The hyperfine ground state of an organic radical with 23 nuclei

A spin 1/2, S₁, has H = Σ A S₁·I (model values, MHz) with 6 × ¹H (I = 1/2, A = 24), 3 × ¹H (I = 1/2, A = 20), 4 × ¹³C (I = 1/2, A = 1), 6 × ¹⁹F (I = 1/2, A = −2) and 4 × ¹H (I = 1/2, A = −30). Bound the lowest energy E₀.

Bounds are rounded outwards (lower ones down, upper ones up), term by term in the sums for δ. Errors come from the printed bounds.

E₀ is at least the sum of the minima of H's parts, and for spins a ≤ b a dot product lies between −a(b+1) and ab. Nucleus by nucleus, E₀ ≥ −6×24×(1/2)×(1/2 + 1) − 3×20×(1/2)×(1/2 + 1) − 4×1×(1/2)×(1/2 + 1) − 6×2×(1/2)×(1/2) − 4×30×(1/2)×(1/2) = −189.

Call the groups' total spins S₂ to S₆. A star of bonds has no sign problem, so by Perron–Frobenius the ground state has each at its largest size, K = 6×1/2 = 3 for S₂, 3×1/2 = 3/2 for S₃, 4×1/2 = 2 for S₄, 6×1/2 = 3 for S₅ and 4×1/2 = 2 for S₆. Lieb–Mattis gives its total spin, S = |3 + 3/2 + 2 − 3 − 2 − 1/2| = 1. The collinear state gives E₀ ≤ −(1/2)×(24×3 + 20×3/2 + 1×2 + 2×3 + 30×2) = −85, and group by group E₀ ≥ −24×(1/2)×(3 + 1) − 20×(1/2)×(3/2 + 1) − 1×(1/2)×(2 + 1) − 2×(1/2)×3 − 30×(1/2)×2 = −107.5.

Slice the couplings into nested layers, each with one coupling to a sum of spins S(…):
  4 S₁·S₂ ≥ −4×(1/2)×(3 + 1) = −8
  19 S₁·S(2,3) ≥ −19×(1/2)×(9/2 + 1) = −52.25
  S₁·S(2,3,4) ≥ −1×(1/2)×(13/2 + 1) = −3.75
  −2 S₁·S₅ ≥ −2×(1/2)×3 = −3
  −30 S₁·S₆ ≥ −30×(1/2)×2 = −30
So E₀ ≥ −97.

The negative couplings give at least −33, and the positive ones can be treated better. For spin 1/2 and A > 0 the ground state has every group up and the central spin down, mixed with single flip-flops. Its energy is −ΣAK/2 − δ, where the secular equation reads δ = Σ A²K/(2ΣAK + 2δ − A). Here 2ΣAK = 208 and A²K = 24²×3 = 1728, 20²×3/2 = 600, 1²×2 = 2. The right side falls with δ, so upper and lower bounds alternate, starting from half the largest A:
  δ ≤ 12 gives δ ≥ 1728/208 + 600/212 + 2/231 ≥ 8.3 + 2.83 + 0.008 = 11.138
  δ ≥ 11.138 gives δ ≤ 1728/206.276 + 600/210.276 + 2/229.276 ≤ 8.38 + 2.86 + 0.009 = 11.249
So E₀ ≥ −33 − (208/4 + 11.249) = −96.249.

From above, couple spins of sizes a and b to c (a ⊗ b → c), step by step. In a coupled state Sᵢ acts as gᵢS(X) (projection theorem), with g = 1 at first. Joining X to Y adds the energy G times the product S(X)·S(Y), where G = Σ A gᵢgⱼ over the bonds between them:
  Align S(1,6) to 5/2: g = 1/5 for spin 1/2 and 4/5 for spin 2, inner bonds −30×1 = −30.
  Align S(2,3) to 9/2: g = 1/3 for spin 3/2 and 2/3 for spin 3.
  S(1,6) with S(2,3), 5/2 ⊗ 9/2 → 2: product (6 − 8.75 − 24.75)/2 = −13.75, G = 24×(1/5)×(2/3) + 20×(1/5)×(1/3) = 68/15, energy −187/3; g scales by (8.75 − 13.75)/6 = −5/6 and 11/6.
  S(1,2,3,6) with S₄, 2 ⊗ 2 → 4: product (20 − 6 − 6)/2 = 4, G = 1×(−1/6) = −1/6, energy −2/3; g scales by 1/2 and 1/2.
  S(1,2,3,4,6) with S₅, 4 ⊗ 3 → 1: product (2 − 20 − 12)/2 = −15, G = −2×(−1/12) = 1/6, energy −2.5.
So E₀ ≤ −30 − 187/3 − 2/3 − 2.5 = −95.5, with S = 1.

Diagonalizing 992 states certifies −95.814 ≤ E₀ ≤ −95.813 MHz. Measured from the upper end, and relative to the 10.813 that it gains below the collinear state, the errors are 862% for nuclei, 108% for groups, 11% for layers, 4.0% for δ and 2.9% for the coupled state. At total Sᶻ = 1, ⟨Sᶻ⟩ ≈ −0.187 for S₁, 1.291 for S₂, 0.660 for S₃, 1.414 for S₄, −1.404 for S₅ and −0.774 for S₆.